Barta's bound for the XXZ model on a Möbius ladder with 5 rungs

For 10 spins 1/2, H = Σ (SᵢˣSⱼˣ + SᵢʸSⱼʸ + 2 SᵢᶻSⱼᶻ) over 15 bonds: 1–2, 1–6, 1–10, 2–3, 2–7, 3–4, 3–8, 4–5, 4–9, 5–6, 5–10, 6–7, 7–8, 8–9, 9–10. Bound the lowest energy E with total Sᶻ = 0, and the step from E to the lowest energy with Sᶻ = 1.

Bounds are rounded outwards (lower ones down, upper ones up) unless marked “about”, and the stars' minima are rounded down. Errors and the step's range come from the printed bounds.

Rotating the sublattice {1,3,5,7,9} by π about z (Marshall) makes every exchange element −1/2, so E ≥ min Hψ/ψ for any ψ > 0 on the 252 configurations with 5 spins down. If a counts antiparallel bonds, ψ = 1 has Hψ/ψ = 7.5 − 1.5a. As a is at most 15 and averages 15×2×5×5/(10×9) = 25/3, −15 ≤ E ≤ −5.000.

Take ψ = tᵃ with t = 1.5. Exchanging an antiparallel bond's spins adds −½t^(the change in a) to the diagonal energy. The worst configuration at each a:
a | configurations | down spins of the worst | Hψ/ψ
15 | 2 | {1,3,5,7,9} | −7.5 − ½(15t⁻⁴) ≥ −8.982
11 | 40 | {1,3,4,5,7} | −3.5 − ½(t⁴ + 2 + 4t⁻² + 4t⁻⁴) ≥ −8.316
9 | 100 | {1,3,4,6,8} | −1.5 − ½(2t² + 7) ≥ −7.250
7 | 90 | {1…5} | 0.5 − ½(3t⁴ + 4) ≥ −9.094
5 | 20 | {1,2,3,6,7} | 2.5 − ½(2t⁴ + 2t² + 1) ≥ −5.313
So E ≥ −9.094. Raising t worsens the row a = 7, and lowering it a = 15. Numerically, those values of a hold 0.93% and 73% of the true state's weight.

For comparison, a star of d bonds with Sᶻ = m has its lowest level at −Δ/4 − ½√((d+1)²/4 + (Δ² − 1)m²) if |m| ≤ (d − 1)/2, where Δ = 2 is the zz coupling. Its polarized states, at Δd/4, lie higher. H is the sum of the stars of 3 bonds around {1,3,5,7,9}, with the minima −0.5 − ½√(2² + 3×1²), so E ≥ −5×1.823 = −9.115.

The eigenvector certifies −8.52074 ≤ E ≤ −8.52073. Barta's and Rayleigh's bounds, each optimized, with parameters counted after symmetry and errors relative to that upper end:
  tᵃ (1 parameter): −9.001 (5.6%) and −8.423 (1.1%)
  a factor per bond (2 parameters): −8.861 (4.0%) and −8.426 (1.1%)
  + pairs at distance 2 (4 parameters): −8.641 (1.4%) and −8.447 (0.87%)
  + all pairs (4 parameters): −8.641 (1.4%) and −8.447 (0.87%)
Rayleigh's best t is about 1.709, and at its unrounded value Barta's bound is about −14.3.

With 4 spins down, such functions give [−6.731, −6.514]. So by them alone the step lies between −6.731 + 8.447 = 1.716 and −6.514 + 8.641 = 2.127. That sector's eigenvector certifies [−6.52525, −6.52524], and the two eigenvectors narrow the difference to [1.99548, 1.9955].